The magnetization curve of the spin-(1, 1, ½) XXZ period-three chain with single-ion anisotropy

Each cell n ∈ ℤ has spins aₙ, bₙ and cₙ of lengths 1, 1 and ½ (ħ = 1), and

H = H₀ − h Sᶻ_total, with H₀ = Σₙ [aˣₙbˣₙ + aʸₙbʸₙ − 0.5 aᶻₙbᶻₙ + 1.5 (bˣₙcˣₙ + bʸₙcʸₙ) − 0.75 bᶻₙcᶻₙ + 0.75 (cˣₙaˣₙ₊₁ + cʸₙaʸₙ₊₁) − 0.375 cᶻₙaᶻₙ₊₁ + (aᶻₙ)² + (bᶻₙ)²].

Bound M, the ground state's Sᶻ per cell, for h ≥ 0.

Bounds on energies, M and h are rounded outwards (lower ones down, upper ones up). Widths come from the printed bounds.

Let e(h) be the ground-state energy per cell. At h = 1, the translates of

K = aˣ₂bˣ₂ + aʸ₂bʸ₂ − 0.5 aᶻ₂bᶻ₂ + 1.5 (bˣ₂cˣ₂ + bʸ₂cʸ₂) − 0.75 bᶻ₂cᶻ₂ + 0.75 (cˣ₁aˣ₂ + cʸ₁aʸ₂) − 0.375 cᶻ₁aᶻ₂ + (aᶻ₂)² + (bᶻ₂)² − aᶻ₂ − bᶻ₂ − 0.4 cᶻ₁ − 0.6 cᶻ₂

add up to H. The lowest sectors of K begin at −1.704 for total Sᶻ = 0 (10 states), −2.1764 for 1 (8), −2.174 for 2 (4) and −1.5625 for 3 (1). So e(1) ≥ −2.177.

Below, L ≤ e comes in the same way from clusters of up to eight spins, with optimized weights. These are separate certificates, which are not printed, and L(1) = −2.127 improves on the bound from K. A matrix-product state with ⟨H₀⟩ ≤ ε and magnetization m (both rounded safely) gives e ≤ U = ε − hm, rounded up. Reversing all spins shows that M ≥ 0 for h > 0. A ground state at h is a trial state at h′, so (h′ − h)M ≤ U(h) − L(h′), and the best h′ on each side gives the last column. A cluster certificate proves M = 2.5 for h > 1.673.

h | ε | m | U | L | proved M
0 | −1.5089 | 0 | −1.5089 | −1.533 | within ±0.26
0.2 | −1.4819 | 0.2693 | −1.5357 | −1.56 | 0.01 to 0.52
0.4 | −1.4174 | 0.5 | −1.6174 | −1.638 | 0.28 to 0.66
0.6 | −1.3271 | 0.6645 | −1.7258 | −1.749 | 0.43 to 0.91
0.8 | −1.1192 | 0.9611 | −1.888 | −1.907 | 0.69 to 1.20
1 | −0.8281 | 1.2837 | −2.1118 | −2.127 | 1.02 to 1.50
1.2 | −0.601 | 1.5 | −2.401 | −2.4103 | 1.37 to 1.57
1.4 | −0.4044 | 1.6426 | −2.704 | −2.7132 | 1.46 to 1.92
1.6 | 0.327 | 2.1291 | −3.0795 | −3.0879 | 1.83 to 2.42
1.8 | 0.9375 | 2.5 | −3.5625 | −3.5625 | 2.5

The trial magnetization rises at every step of this grid until it saturates.

At h = 0.8, the rows 0.6 and 1 give (−1.749 + 1.888)/0.2 ≤ M ≤ (−1.888 + 2.127)/0.2. That interval depends on the cluster (a run of sites in the order a₁, b₁, c₁, a₂, …) as follows.

best of up to three clusters of each length, by the sum of both L | L(0.6) | L(1) | M(0.8) | width, as a part of saturation | time
a₁…a₂ | −1.808 | −2.187 | 0.40 to 1.50 | 44% | 0.09 s
a₁…b₂ | −1.773 | −2.154 | 0.57 to 1.33 | 30% | 0.2 s
a₁…c₂ | −1.763 | −2.135 | 0.62 to 1.24 | 25% | 0.5 s
a₁…a₃ | −1.752 | −2.134 | 0.68 to 1.23 | 22% | 0.9 s
first table (up to 8 spins) | −1.749 | −2.127 | 0.69 to 1.20 | 20% | 4 s

The rounded table can't prove an exactly flat plateau, but it limits how wide one can be. A state of magnetization M has ⟨H₀⟩ ≥ L + hM for every row of the first table. To be a ground state it must lie at or below every trial energy, which is possible only between the fields listed here for chosen values of M.

M | ⟨H₀⟩ ≥ | lowest h | highest h
1/2 | −1.438 | (−1.438 + 1.4819)/(0.5 − 0.2693) ≥ 0.19 | (−1.3271 + 1.438)/(0.6645 − 0.5) ≤ 0.68
3/2 | −0.6103 | (−0.6103 + 0.8281)/(1.5 − 1.2837) ≥ 1.00 | (−0.4044 + 0.6103)/(1.6426 − 1.5) ≤ 1.45